The one-dimensional soft-Coulomb model of [Li–Li–H]³⁺

Four electrons on a continuous line repel by w(r) = 1/√(r² + 1), in atomic units. Fixed nuclei of charges 3, 3 and 1 at x = −3.25, −0.75 and 3.25 attract each with v(x) = −3/√((x + 3.25)² + 1) − 3/√((x + 0.75)² + 1) − 1/√((x − 3.25)² + 1). E is the lowest singlet, and E′ the lowest triplet. Nuclear repulsion is not included.

Bounds, including those on v and orbital energies, are rounded outwards (lower ones down, upper ones up). Gaps come from the printed numbers.

Cutting the line at ±12 with Neumann conditions can only lower E, and v ≥ −0.672 outside. With one, two, three or four electrons out there, their repulsion dropped and the rest bounded as below, the energy is at least −9.681 − 0.672 = −10.353, −7.246 − 2 × 0.672 = −8.590, −3.949 − 3 × 0.672 = −5.965 or −4 × 0.672 = −2.688. So a lower bound for |x| < 12 holds on the whole line, up to −10.353.

At the nuclei, v(−3.25) = −3 − 3/√7.25 − 1/√43.25 = −4.266, v(−0.75) = −3/√7.25 − 3 − 1/√17 = −4.357 and v(3.25) = −3/√43.25 − 3/√17 − 1 = −2.184. Inside the cuts, orbitals 1 to 5 have energies of at least −3.949, −3.482, −2.688, −2.163, −1.859. Dropping w gives E ≥ −2 × 3.949 − 2 × 3.482 = −14.862.

A preliminary trial state gives E ≤ −11.56. Bazley's inequality w ≥ P[P(w + c)⁻¹P]⁻¹P − c holds for any projection P and shift c > 0. If P keeps the orbital products with energy under the cutoff −11.56 + 6c, all others stay at or above −11.56, and a finite matrix gives the bound. Projected singly, the pairs in the orbitals (1,1,2,2), even or odd under exchange, would trade means for harmonic means:
pair | number | ⟨w⟩ | 1/⟨1/(w + 0.1)⟩ − 0.1
(1,1) even | 1 | 0.697 | 0.628
(1,2) odd | 3 | 0.614 − 0.154 ≈ 0.460 | 0.424
(1,2) even | 1 | 0.614 + 0.154 ≈ 0.768 | 0.713
(2,2) even | 1 | 0.601 | 0.496
First order is about −14.862 + 0.697 + 3 × 0.460 + 0.768 + 0.601 ≈ −11.416. The cutoff −10.96 keeps 73 singlets and gives −11.578. The best trial state's main configurations in the first eight orbitals have these uncertified weights.
orbitals | energy | in that matrix's lowest state | in the best trial state
(1,1,2,2) | −2 × 3.949 − 2 × 3.482 = −14.862 | 0.8852 | 0.8818
(1,2,2,3) | −3.949 − 2 × 3.482 − 2.688 = −13.601 | 0.0586 | 0.0587
(1,1,2,4) | −2 × 3.949 − 3.482 − 2.163 = −13.543 | 0.0487 | 0.0509
(1,1,3,3) | −2 × 3.949 − 2 × 2.688 = −13.274 | 0.0031 | 0.0033
(1,1,2,5) | −2 × 3.949 − 3.482 − 1.859 = −13.239 | 0.0026 | 0.0027
(1,1,2,3) | −2 × 3.949 − 3.482 − 2.688 = −14.068 | 0.0005 | 0.0005
(1,2,3,4) | −3.949 − 3.482 − 2.688 − 2.163 = −12.282 | 0.0003 | 0.0003
all others | – | 0.0010 | 0.0018

Rayleigh–Ritz with walls at ±12 gives upper bounds, and gaps are relative to w's effect, 3.30.
c | cutoff | Neumann states | lower | upper | gap | time
0.1 | −10.96 | 73 | −11.578 | −11.563 | 0.45% | 0.23 s
0.3 | −9.76 | 218 | −11.5700 | −11.5647 | 0.16% | 0.36 s
0.7 | −7.36 | 1218 | −11.5665 | −11.5653 | 0.036% | 1.8 s
So −11.5665 ≤ E ≤ −11.5653. Removing electrons in turn (the least spin is lowest, by Lieb–Mattis) leaves [Li–Li–H]⁴⁺ in [−9.67987, −9.67935], costing 1.88543 to 1.88715, then [Li–Li–H]⁵⁺ in [−7.24597, −7.24596], costing 2.43338 to 2.43391, then [Li–Li–H]⁶⁺ in [−3.94878, −3.94877], costing 3.29718 to 3.29720.

The same method encloses the other state.
state | bound without w (inside the cuts) | main orbitals and weight | lower | upper | minus E
lowest triplet | −14.068 | (1,1,2,3), 50% | −11.0510 | −11.0490 | [0.5143, 0.5175]

Moving the three nuclei gives:
spacings | nuclear repulsion | that plus E | E′ − E
1.5, 3 | 9w(1.5) + 3w(3) + 3w(4.5) = 6.5918 | [−6.3098, −6.3068] | [0.4046, 0.4106]
2, 3.5 | 9w(2) + 3w(3.5) + 3w(5.5) = 5.3857 | [−6.7939, −6.7913] | [0.4455, 0.4535]
2.5, 4 | 9w(2.5) + 3w(4) + 3w(6.5) = 4.52629 | [−7.0403, −7.0390] | [0.5143, 0.5175]
3, 4.5 | 9w(3) + 3w(4.5) + 3w(7.5) = 3.8933 | [−7.1728, −7.1706] | [0.5757, 0.5825]
4, 5.5 | 9w(4) + 3w(5.5) + 3w(9.5) = 3.0335 | [−7.3083, −7.3029] | [0.6477, 0.6614]
The total falls at each step outwards.